Temple's bound for H₆⁵⁺ as a piece of the face-centred cubic lattice

Nuclei 1–6, each of charge 1, are fixed at (0,0,0), (0,1,1), (1,0,1), (1,1,2), (1,2,1) and (2,2,2), in units of 2/√2. An electron in ℝ³, at distances r₁, …, r₆ from them, has H = −½Δ − 1/r₁ − … − 1/r₆ in atomic units. We enclose its ground energy E from a trial function's mean ⟨H⟩ and variance σ².

Bounds are rounded outwards (lower ones down, upper ones up), and gaps come from the printed numbers. Each basis's ⟨H⟩ and Eckart's numerator are rounded up, and ρ and Eckart's denominator down.

The point group C₂ makes the sites within {1,6}, {2,4} and {3,5} equivalent. The distances, which the sums use unrounded, are
site | to 1 | to 2 | to 3 | to 4 | to 5 | to 6 | others' charge/distance, summed | ⟨H⟩ in its 1s orbital
1 | 0 | 2 | 2 | 3.46 | 3.46 | 4.90 | 1.78 | −2.22
2 | 2 | 0 | 2 | 2 | 2 | 3.46 | 2.29 | −2.68
3 | 2 | 2 | 0 | 2 | 2.83 | 3.46 | 2.14 | −2.55

The ground state has no node, so the group leaves it unchanged, and all trial functions below are invariant too. If ρ is at most the next level of that symmetry, then ⟨(H−E)(H−ρ)⟩ ≥ 0, so E ≥ ⟨H⟩ − σ²/(ρ − ⟨H⟩) once ⟨H⟩ < ρ. Birman–Schwinger with N Sturmian shells on each of the 6 sites and a bounded tail certifies these floors under the first three such levels:
N | lowest | second | third | time
2 | −3.80 | −3.55 | −3.50 | 20 ms
4 | −3.13 | −2.35 | −2.24 | 30 ms
6 | −3.09 | −2.22 | −2.07 | 0.1 s
8 | −3.08 | −2.20 | −2.04 | 0.4 s
10 | −3.071 | −2.190 | −2.022 | 2.6 s
So take ρ = −2.19.

As a first trial function u, add up
2e^(−0.6rᵢ²) + 2e^(−4rᵢ²) for i = 1,6;
10e^(−0.6rᵢ²) + 6e^(−4rᵢ²) for i = 2,4;
7e^(−0.6rᵢ²) + 4e^(−4rᵢ²) for i = 3,5.
With T = −½Δ and V = T − H, normalized u has ⟨T⟩ = 0.631, ⟨V⟩ = 3.640, ‖Tu‖² = 1.317, 2⟨Tu,Vu⟩ = 6.384 and ⟨V²⟩ = 14.589. So ⟨H⟩ is in [−3.010, −3.009] and σ² = ‖Hu‖² − ⟨H⟩² ≈ 1.317 − 6.384 + 14.589 − 9.059, from unrounded integrals, is at most 0.463, which gives E ≥ −3.010 − 0.463/0.819 ≥ −3.58.

Now give each site Gaussians with exponents 0.03×2.5ʲ, j = 0–31 for s, 1–10 for p, 1–6 for d and 2–4 for f, and keep their combinations of that symmetry; the interval integrals take 11 s. Temple uses the Ritz vector, and Lehmann's bound is Temple's maximized over the basis, which grows in j or in angular momentum, whichever gives the smaller σ². The split is the percentage of σ² within 0.1 of a site, from 0.1 to 1, and beyond 1 (uncertified).
basis | size | ⟨H⟩ | σ² ≤ | split | Temple | Lehmann | its gap/(−E)
s, j≤3 | 12 | −2.966 | 0.607 | 31/51/18 | −3.75 | −3.68 | 23%
s, j≤6 | 21 | −3.014 | 0.387 | 61/23/16 | −3.49 | −3.43 | 14%
s, j≤10 | 33 | −3.016 | 0.168 | 32/31/37 | −3.22 | −3.20 | 6.0%
sp, j≤10 | 123 | −3.0665 | 0.0562 | 87/7/6 | −3.131 | −3.128 | 2.0%
sp, j≤15 | 138 | −3.0665 | 0.0128 | 43/29/28 | −3.082 | −3.080 | 0.44%
spd, j≤15 | 228 | −3.06785 | 0.00564 | 93/4/3 | −3.0743 | −3.0740 | 0.20%
spd, j≤20 | 243 | −3.067853 | 0.000948 | 59/22/19 | −3.06894 | −3.06878 | 0.030%
spd, j≤25 | 258 | −3.067853 | 0.000502 | 22/41/37 | −3.06843 | −3.06825 | 0.013%
spdf, j≤25 | 321 | −3.0678845 | 0.000101 | 62/21/17 | −3.068000 | −3.067978 | 0.0030%
spdf, j≤31 | 339 | −3.0678845 | 5.04×10⁻⁵ | 24/42/34 | −3.067942 | −3.067923 | 0.0013%
In the last row Temple's bound is 5.04×10⁻⁵/0.878 ≈ 5.7×10⁻⁵ under ⟨H⟩, and beats the Sturmian floor −3.071.

Raising the top exponent from 27940 to 2.7×10⁶ divides σ² by 5.9 and lifts Temple's bound by 0.0054, while the unrounded ⟨H⟩ moves by 8×10⁻⁹. A missing cusp costs variance in proportion to (charge × ψ)² at the site. The best ψ has |ψ| = 0.11 at {1,6}, |ψ| = 0.39 at {2,4} and |ψ| = 0.28 at {3,5}, which, counting every site, predicts shares of 5%, 63% and 32%; within 0.1 of the sites, the row spd, j≤15 has 5%, 62% and 33%.

Leaving out some of the 339 functions moves the two unrounded bounds as follows:
left out | ⟨H⟩ rises by | Lehmann falls by
j>10 | 6.4×10⁻⁶ | 0.053
exponents up to 0.075 | 2.1×10⁻⁷ | 1.4×10⁻⁶
p | 0.0011 | 0.010
d | 0.00060 | 0.0031
f | 3.1×10⁻⁵ | 0.00027
those on {1,6} | 0.0022 | 0.0023
those on {2,4} | 0.029 | 0.028
those on {3,5} | 0.016 | 0.020

The second level's floor from N = 2, −3.55, is under E itself and can't serve as ρ. With ρ = −2.35 from N = 4, Temple's last gap would be 7.0×10⁻⁵ in place of 5.7×10⁻⁵. Ignoring symmetry, ρ couldn't exceed the first excited level, about −2.565 (uncertified), which would widen the gap at least 1.7-fold. Lehmann's method with two levels under ρ = −2.03 gives E ≥ −3.067917. Its floor for the second level of this symmetry, with the second Ritz value, puts that level in [−2.18353, −2.18324], which is [0.88435, 0.88468] above E. By Eckart's inequality, at most (⟨H⟩ − E)/(ρ − E) ≤ 3.3×10⁻⁵/0.877 ≤ 3.8×10⁻⁵ of the last Ritz vector's squared norm lies outside the true state. Altogether −3.067917 ≤ E ≤ −3.0678845.